The anatomy of a DQG certificate for triplet TiH⁺, (4e, 7o)

The bond length is set to 1.69 Å. H is the Coulomb Hamiltonian of 4 electrons in the 7 natural orbitals of a ³B₂ CASSCF/def2-SVP solution, with 9 inner orbitals (5 a₁, 2 b₁, 2 b₂) kept full. This finite model is defined by its integrals in double precision, and its lower bounds say nothing about the continuum.

Orbitals (C2v labels; main atomic weights; outer means beyond the valence shells):
1 (a₁): σ; H 1s 71%, Ti 3d 14%
2 (a₂), 3 (a₁): Ti 3dδ
4 (b₁), 5 (b₂): Ti 3dπ
6 (a₁): σ*; Ti 4s 40%, H 1s 26%, non-valence 15%
7 (a₁): outer H sσ

The determinant Φ with occupations |2101000⟩ and unpaired spins up lies at −848.6132 hartree. E is H's lowest triplet eigenvalue, in millihartree (mEh) from there, and −E will be called the correlation energy. Which spin and symmetry blocks of the D, Q and G conditions carry the lower bound, and which squares hold its slack?

Energy bounds are rounded outwards (lower ones down, upper ones up). The gaps and percentages that follow come from the printed numbers, except the channels' shares in Φ and Ψ, which are rounded to add up to 100%.

⟨H⟩ is linear in the one- and two-electron density matrices (the moments), so its minimum under conditions that every state obeys is a lower bound, here certified in interval arithmetic. The minimizing moments are called the optimum. With annihilators a, occupations n = a†a and their total N, ⟨B†B⟩ ≥ 0 for any linear combination B of monomials aa (D), a†a† (Q) or a†a (G). For aaa (T1) or a†aa (T2), the three-electron terms cancel in ⟨B†B + BB†⟩ ≥ 0. T2′ is ⟨B†B + CC†⟩ ≥ 0, where C is of type a†aa and B adds single annihilators to it. The moments are averaged over the triplet (Φ's and Ψ's below, too), and obey the sum rules ⟨S²⟩ = 2 and ⟨X(N − 4)⟩ = 0 for X = 1 or a†a. So the 4 electrons form 2 singlet and 4 triplet pairs, and the 10 holes 14 and 31. The singlet operators are P(p,q) = (a_p↑a_q↓ + a_q↑a_p↓)/√2, P(p,p) = a_p↑a_p↓ and C(p,q) = (a†_p↑a_q↑ + a†_p↓a_q↓)/√2, and the triplets are represented by R(p,q) = a_p↑a_q↑ and M(p,q) = a†_p↑a_q↓. Each condition thus splits into a singlet and a triplet channel, which are matrices with a row for each operator.

Full CI (55 ³B₂ functions) gives a state Ψ with the leading weights |2101000⟩ 0.490, |2010100⟩ 0.490, |0101020⟩ 0.0078, |0010120⟩ 0.0078, |0101002⟩ 0.0014, |0010102⟩ 0.0014 and occupations 1.961, 0.500, 0.500, 0.500, 0.500, 0.033, 0.006. With such a weight, Φ may lie well above the Hartree–Fock determinant, which would make relative gaps look smaller. Another triplet has practically the same energy, so an optimum may resemble a mixture of states more than Ψ. Ψ proves E ≤ −33.8306 and is numerically exact, so a lower bound's gap to that is its own slack. DQG gives E ≥ −36.18 in 0.06 s, a gap of 2.3494 mEh, or 6.9% of the correlation energy.

The multipliers found write H − L = Σ w B†B, with L the bound and w ≥ 0 in mEh, up to the sum rules and the spin average. So in Φ the squares add up to −L = 36.18 mEh. These are the largest, with the leading terms of each normalized B (all such details are uncertified).
block | terms of B that annihilate Φ | its other terms | w | ⟨B†B⟩ in Φ | product
G triplet A₁ | 0.64 M(1,6) − 0.59 M(7,7) − 0.31 M(6,7) + … | −0.09 M(6,1) + 0.02 M(2,2) + 0.02 M(4,4) + 0.02 M(7,1) | 1075 | 0.0079 | 8.49
D triplet B₂ | 0.55 R(3,5) + 0.53 R(5,6) − 0.35 R(5,7) + … | 0.55 R(2,4) | 59.2 | 0.10 | 5.92
G singlet B₁ | 0.55 C(1,4) − 0.51 C(4,6) − 0.34 C(2,5) + … | 0.34 C(3,4) − 0.29 C(5,2) + … | 56.7 | 0.099 | 5.61
D singlet A₁ | 0.81 P(7,7) + 0.53 P(6,7) + 0.22 P(6,6) + … | 0.07 P(1,1) | 950 | 0.0053 | 5.04
That is 69% of the sum.

In Ψ they add up to the gap, and the bound would be exact if every B annihilated Ψ. These are the largest there.
block | terms of B that annihilate Φ | its other terms | w | ⟨B†B⟩ in Ψ | product
G singlet B₂ | 0.55 C(1,5) − 0.51 C(5,6) − 0.34 C(2,4) + … | 0.02 C(5,1) | 56.7 | 0.0049 | 0.278
G singlet B₁ | 0.55 C(1,4) − 0.51 C(4,6) − 0.34 C(2,5) + … | 0.34 C(3,4) − 0.29 C(5,2) + … | 56.7 | 0.0049 | 0.278
G triplet A₁ | 0.64 M(1,6) − 0.59 M(7,7) − 0.31 M(6,7) + … | −0.09 M(6,1) + 0.02 M(2,2) + 0.02 M(4,4) + 0.02 M(7,1) | 1075 | 0.00016 | 0.172
G singlet A₁ | 0.97 C(1,3) + … | −0.13 C(4,4) + 0.02 C(3,1) | 12.9 | 0.012 | 0.155
That is 38% of the sum.

Each channel's share of those two sums, over all its squares before rounding, and the bound without it:
channel | rows | in Φ | in Ψ | E ≥ without it | factor on the gap
D singlet | 28 | 16% | 29% | −81.9 | ×20.5
D triplet | 21 | 16% | 12% | −37.49 | ×1.56
Q singlet | 28 | 11% | 7% | −37.17 | ×1.42
Q triplet | 21 | < 1% | < 1% | −36.18 | ×1.00
G singlet | 49 | 26% | 42% | −47.98 | ×6.02
G triplet | 49 | 31% | 10% | −38.08 | ×1.81

Without the D singlet, the optimum violates D, for example on orbital 2 [Ti 3dδ]. For B = a₂↓a₂↑, B†B = n₂↑n₂↓ has the rounded mean 0.000 in Ψ, but −0.123 in that optimum.

Without the G singlet, the optimum violates G, for example on orbitals 1 [σ] and 3 [Ti 3dδ]. For B = a†₁↑a₃↑, B†B = (1−n₁↑)n₃↑ = n₃↑ − n₁↑n₃↑ has the mean 0.005 in Ψ, but −0.016 in that optimum.

Without the G triplet, the optimum violates G, for example on orbitals 1 [σ] and 3 [Ti 3dδ]. For B = a†₁↑a₃↓, B†B = (1−n₁↑)n₃↓ = n₃↓ − n₁↑n₃↓ has the mean 0.005 in Ψ, but −0.003 in that optimum.

Without the D triplet, the optimum violates D, for example on orbitals 2, 3 [Ti 3dδ] and 4, 5 [Ti 3dπ]. Take B₁ = a₅↑a₄↑ and B₂ = a₃↑a₂↑.
rounded mean of | Ψ | optimum
B₁†B₁ = n₄↑n₅↑ | 0.000 | 0.032
B₂†B₂ = n₂↑n₃↑ | 0.000 | −0.012
B₁†B₂ = a†₄↑a†₅↑a₃↑a₂↑ | 0.000 | −0.083
The last column's −0.012 for B₂ is already impossible, and the cross term makes it worse. For B = B₁ + B₂, ⟨B†B⟩ = 0.032 − 0.012 − 2×0.083 = −0.146, against 0.000 in Ψ.

Without the Q singlet, the optimum violates Q, for example on orbitals 1 [σ] and 6 [σ*]. Take B₁ = a†₆↑a†₆↓ and B₂ = a†₁↑a†₁↓.
rounded mean of | Ψ | optimum
B₁†B₁ = (1−n₆↑)(1−n₆↓) = 1 − n₆↑ − n₆↓ + n₆↑n₆↓ | 0.983 | 0.982
B₂†B₂ = (1−n₁↑)(1−n₁↓) = 1 − n₁↑ − n₁↓ + n₁↑n₁↓ | 0.018 | 0.004
B₁†B₂ = a₆↓a₆↑a†₁↑a†₁↓ = a†₁↑a†₁↓a₆↓a₆↑ | −0.123 | −0.125
In the last column the cross term's size exceeds the Cauchy–Schwarz limit √(0.982×0.004) = 0.063. For B = B₁ + 6B₂, ⟨B†B⟩ = 0.982 + 36×0.004 − 12×0.125 = −0.374, against 0.155 in Ψ.

Dropping a single symmetry block of G gives these lower bounds, and factors on the gap.
symmetry | rows | singlet | triplet
A₁ | 19 | −43.41 (×4.08) | −38.07 (×1.80)
A₂ | 10 | −36.57 (×1.17) | −36.18 (×1.00)
B₁ | 10 | −38.23 (×1.87) | −36.18 (×1.00)
B₂ | 10 | −38.23 (×1.87) | −36.18 (×1.00)

Adding three-index channels to DQG, one at a time:
added | rows | E ≥ | gap closed | seconds
T1 doublet | 112 | −35.666 | 22% | 0.1
T1 quartet | 35 | −36.18 | 0% | 0.07
T2′ doublet | 350 | −33.9399 | 95% | 0.4
T2′ quartet | 147 | −35.814 | 16% | 0.1
all four | 644 | −33.8931 | 97% | 0.6